Local energies for the spin-1 XXZ model on a square

The bonds ⟨ij⟩ are 1–2, 1–4, 2–3, 3–4. H = Σ J [SᵢˣSⱼˣ + SᵢʸSⱼʸ + Δ SᵢᶻSⱼᶻ], in the sector whose total Sᶻ is N below its maximum. Enclose the lowest eigenvalue E₀ for
  N = 4; J = 2; Δ = −1/2

Bounds are rounded outwards (lower ones down, upper ones up). Percentages come from the rounded numbers as printed.

Turn sites 1 and 3 by π about z, which reverses the sign of the transverse terms (Marshall). Label each site by its number m of steps down from Sᶻ = 1, and write each coefficient as ψ times the root of the product of the binomial coefficients C(2, m). No off-diagonal element is positive, so by Perron–Frobenius some ground state is nonnegative and has every symmetry. Up to the site permutations (1 2 3 4) and (1 3), and flipping all spins, the amplitudes (with their weights) are ψ₁ on 2200 (4), ψ₂ on 2110 (32), ψ₃ on 2101 (16), ψ₄ on 2020 (2), ψ₅ on 1111 (16). The weight w counts the configurations that share an amplitude, times that product. H is symmetric for the squared norm Σ wψ², and ⟨H⟩ = Σ wψ(Hψ)/Σ wψ². On the amplitudes, H acts as
  (Hψ)₁ = −8ψ₂
  (Hψ)₂ = −ψ₁ + ψ₂ − 4ψ₃ − ψ₄ − 4ψ₅
  (Hψ)₃ = −8ψ₂
  (Hψ)₄ = −16ψ₂ + 4ψ₄
  (Hψ)₅ = −8ψ₂
The row sums are −8, −9, −8, −12, −8, so E₀ ≥ −12 (Gershgorin).

For any positive ψ, the lowest level is a weighted average of the entry-by-entry ratios Hψ/ψ, as the overlap of ψ with that nonnegative ground state shows. So the least ratio is a lower bound (Barta), while ⟨H⟩ is an upper bound. ψ = (4, 4, 4, 5, 4) gives Hψ = (−32, −37, −32, −44, −32), with ratios −8, −9.25, −8, −8.8, −8. The least gives E₀ ≥ −37/4 = −9.25, and ⟨H⟩ = (−512 − 4736 − 2048 − 440 − 2048)/(64 + 512 + 256 + 50 + 256) = −4892/569 ≤ −8.5975.

ψ = (13, 14, 13, 18, 13) gives Hψ = (−112, −121, −112, −152, −112), with ratios of about −8.62, −8.64, −8.62, −8.44, −8.62. The least gives E₀ ≥ −121/14 ≥ −8.6429, and ⟨H⟩ = (−5824 − 54208 − 23296 − 5472 − 23296)/(676 + 6272 + 2704 + 648 + 2704) ≤ −8.6201.

ψ = (52, 56, 52, 71, 52) gives Hψ = (−448, −483, −448, −612, −448), with ratios of about −8.62, −8.625, −8.62, −8.62, −8.62. The least gives E₀ ≥ −69/8 = −8.625, and ⟨H⟩ = (−93184 − 865536 − 372736 − 86904 − 372736)/(10816 + 100352 + 43264 + 10082 + 43264) ≤ −8.6202.

Hence −8.625 ≤ E₀ ≤ −8.6202, a gap of 0.056% of the trial energy's depth below the best unsymmetrized configuration (at 0). Numerically (uncertified) E₀ ≈ −8.62024, so the lower bound has over 99% of the slack.